Order of two Bloch levels at A in a hexagonal lattice with space group P6̄2m

A particle in the infinite continuum has H = −∇² + V, with

V = 0.5 C₁ − 0.6 C₂ + 0.2 C₃
C₁ = [cos x + cos y + cos(x − y)] cos z
C₂ = cos 2z
C₃ = sin(2x − y) − sin(x − 2y) − sin(x + y)

The coordinates are the phases bᵢ·r of the cell's reciprocal basis, so ∇² = ∂x² + ∂x∂y + ∂y² + 0.5∂z², with energies in units of ħ²b₁²/2m. Reciprocal vectors G = (h, j, l) have integer entries, and |G|² = h² + hj + j² + 0.5l².

At Bloch vector k = (0, 0, 1/2), sector A is even under (x, y, z) → (−x, −x + y, z) and (y, x, z), and odd under (x, y, −z). Sector B is even under (−x, −x + y, z) and (−x + y, −x, −z). Bound their lowest levels, E_A and E_B, and Δ = E_B − E_A.

Bounds are rounded outwards (lower ones down, upper ones up), and each term in a sum's upper bound is rounded up. Percentages and bounds on Δ come from the printed numbers.

Term by term V ≥ −(0.5×3 + 0.6×1 + 0.2×3) = −2.7, and subdividing the cell proves V ≥ v = −2.11.

Sector A has symmetrized waves of kinetic energy 0.125, 1.125, 1.125, …, of which six are needed.

function | kinetic energy t | mean square
f₁ = sin(z/2) | 0.125 | 1/2
f₂ = [cos x + cos y + cos(x − y)] sin(z/2) | 1.125 | 3/4
f₃ = sin(3z/2) | 1.125 | 1/2
f₄ = [cos x + cos y + cos(x − y)] sin(3z/2) | 2.125 | 3/4
f₅ = [sin(2x − y) − sin(x − 2y) − sin(x + y)] sin(z/2) | 3.125 | 3/4
f₆ = sin(5z/2) | 3.125 | 1/2

C₁f₁ = −(1/2) f₂ + (1/2) f₄
C₂f₁ = −(1/2) f₃ + (1/2) f₆
C₃f₁ = f₅
Vf₁ = −0.25 f₂ + 0.3 f₃ + 0.25 f₄ + 0.2 f₅ − 0.3 f₆

So f₁ has energy θ = 0.125, and squared couplings (after normalization) w₂ = 0.25²×(3/2) = 0.09375, w₃ = 0.3² = 0.09, w₄ = 0.25²×(3/2) = 0.09375, w₅ = 0.2²×(3/2) = 0.06 and w₆ = 0.3² = 0.09. W = V − v is nonnegative with mean 2.11 in f₁, so Cauchy–Schwarz gives W ≥ |Wf₁⟩⟨Wf₁|/⟨f₁, Wf₁⟩ (Aronszajn). This rank-one term lifts the lowest level of −∇² + v from −1.985 to at least E, for any E between that and the next level, −0.985, at which Σ w/(t + v − E) ≤ 2.11²/(E + 1.985) − 2.11. At E = −1.06 the left side is 0.18375/0.075 + 0.09375/1.075 + 0.15/2.075 ≤ 2.450 + 0.088 + 0.073 = 2.611 and the right is at least 2.703, so E_A ≥ −1.06. V averages −0.25 in f₂, so f₁ + u f₂ has energy (0.125 − 0.75 u + 1.3125 u²)/(1 + 1.5 u²), and u = 0.29 gives E_A ≤ 0.02.

Sector B starts at t = 0.125, 1.125, 1.125, …, of which six are needed.

function | t | mean square
g₁ = cos(z/2) | 0.125 | 1/2
g₂ = [cos x + cos y + cos(x − y)] cos(z/2) | 1.125 | 3/4
g₃ = cos(3z/2) | 1.125 | 1/2
g₄ = [cos x + cos y + cos(x − y)] cos(3z/2) | 2.125 | 3/4
g₅ = [sin(2x − y) − sin(x − 2y) − sin(x + y)] cos(z/2) | 3.125 | 3/4
g₆ = cos(5z/2) | 3.125 | 1/2

C₁g₁ = (1/2) g₂ + (1/2) g₄
C₂g₁ = (1/2) g₃ + (1/2) g₆
C₃g₁ = g₅
Vg₁ = 0.25 g₂ − 0.3 g₃ + 0.25 g₄ + 0.2 g₅ − 0.3 g₆

Here θ = 0.125, and w₂ = 0.25²×(3/2) = 0.09375, w₃ = 0.3² = 0.09, w₄ = 0.25²×(3/2) = 0.09375, w₅ = 0.2²×(3/2) = 0.06 and w₆ = 0.3² = 0.09. Now W has mean 2.11, and E = −1.06 lies between −1.985 and −0.985. The sum is 0.18375/0.075 + 0.09375/1.075 + 0.15/2.075 ≤ 2.450 + 0.088 + 0.073 = 2.611, against 2.11²/0.925 − 2.11 ≥ 2.703, so E_B ≥ −1.06. V averages 0.25 in g₂, so g₁ + u g₂ has energy (0.125 + 0.75 u + 2.0625 u²)/(1 + 1.5 u²), and u = −0.19 gives E_B ≤ 0.06.

So far −1.08 ≤ Δ ≤ 1.12, which leaves the order open. Now let P project on a sector's n functions of least kinetic energy, listed above or not. Ritz's upper bound ignores the rest. Schur's lower bound keeps the couplings to them, but lowers V to −2.11 among them. Aronszajn's lowers W = V + 2.11 ≥ 0 to WP(PWP)⁻¹PW, and also bounds the second level, which Temple's inequality needs.

sector | n | Ritz (upper) | Schur | Aronszajn | Temple | (upper − best lower)/splitting | time
A | 1 | 0.13 | −1.15 | −1.06 | no bound | 903% | 6 ms
A | 3 | −0.10 | −0.63 | −0.51 | −1.16 | 311% | 5 ms
A | 7 | −0.257 | −0.312 | −0.304 | −0.400 | 36% | 5 ms
A | 19 | −0.28869 | −0.28959 | −0.28954 | −0.29519 | 0.65% | 10 ms
A | 44 | −0.2893904 | −0.2893982 | −0.2893980 | −0.2894977 | 0.0058% | 9 ms
A | 100 | −0.28939718 | −0.28939719 | −0.28939719 | −0.28939725 | 7.6×10⁻⁶% | 26 ms
B | 1 | 0.13 | −1.15 | −1.06 | no bound | 903% | 5 ms
B | 3 | −0.05 | −0.39 | −0.36 | −1.05 | 235% | 5 ms
B | 7 | −0.146 | −0.167 | −0.165 | −0.196 | 14% | 5 ms
B | 19 | −0.15728 | −0.15774 | −0.15773 | −0.16011 | 0.34% | 7 ms
B | 44 | −0.1576282 | −0.1576317 | −0.1576316 | −0.1576695 | 0.0026% | 10 ms
B | 100 | −0.15763118 | −0.15763119 | −0.15763119 | −0.15763121 | 7.6×10⁻⁶% | 26 ms

Hence 0.13176599 ≤ Δ ≤ 0.13176601, and A is lower. Among all the levels at this k (uncertified), E_A is band 1 and E_B is band 2.

First-order perturbation theory gives Δ = 0, missing the splitting. Second order gives 0.125 − 0.18375/1 − 0.09375/2 − 0.15/3 ≈ −0.1556 for A, which is provably too high, by about 102% of |Δ|. For B it gives 0.125 − 0.18375/1 − 0.09375/2 − 0.15/3 ≈ −0.1556, which is provably too high, by about 1.5% of |Δ|.

Against E_A ≈ −0.2894, at n = 7 the Ritz value, −0.2573, is 0.0321 too high and the Schur bound, −0.3120, is 0.0226 too low. The omitted part of the state has mean kinetic energy 4.5 and mean potential −0.5 (uncertified), where the bound assumes −2.11. Giving every omitted function the least of their kinetic energies, 4.125, makes the Schur bound −0.3207, which multiplies its error by 1.4. Using the floor −2.7 instead makes the Schur bound −0.3306, which multiplies its error by 1.8.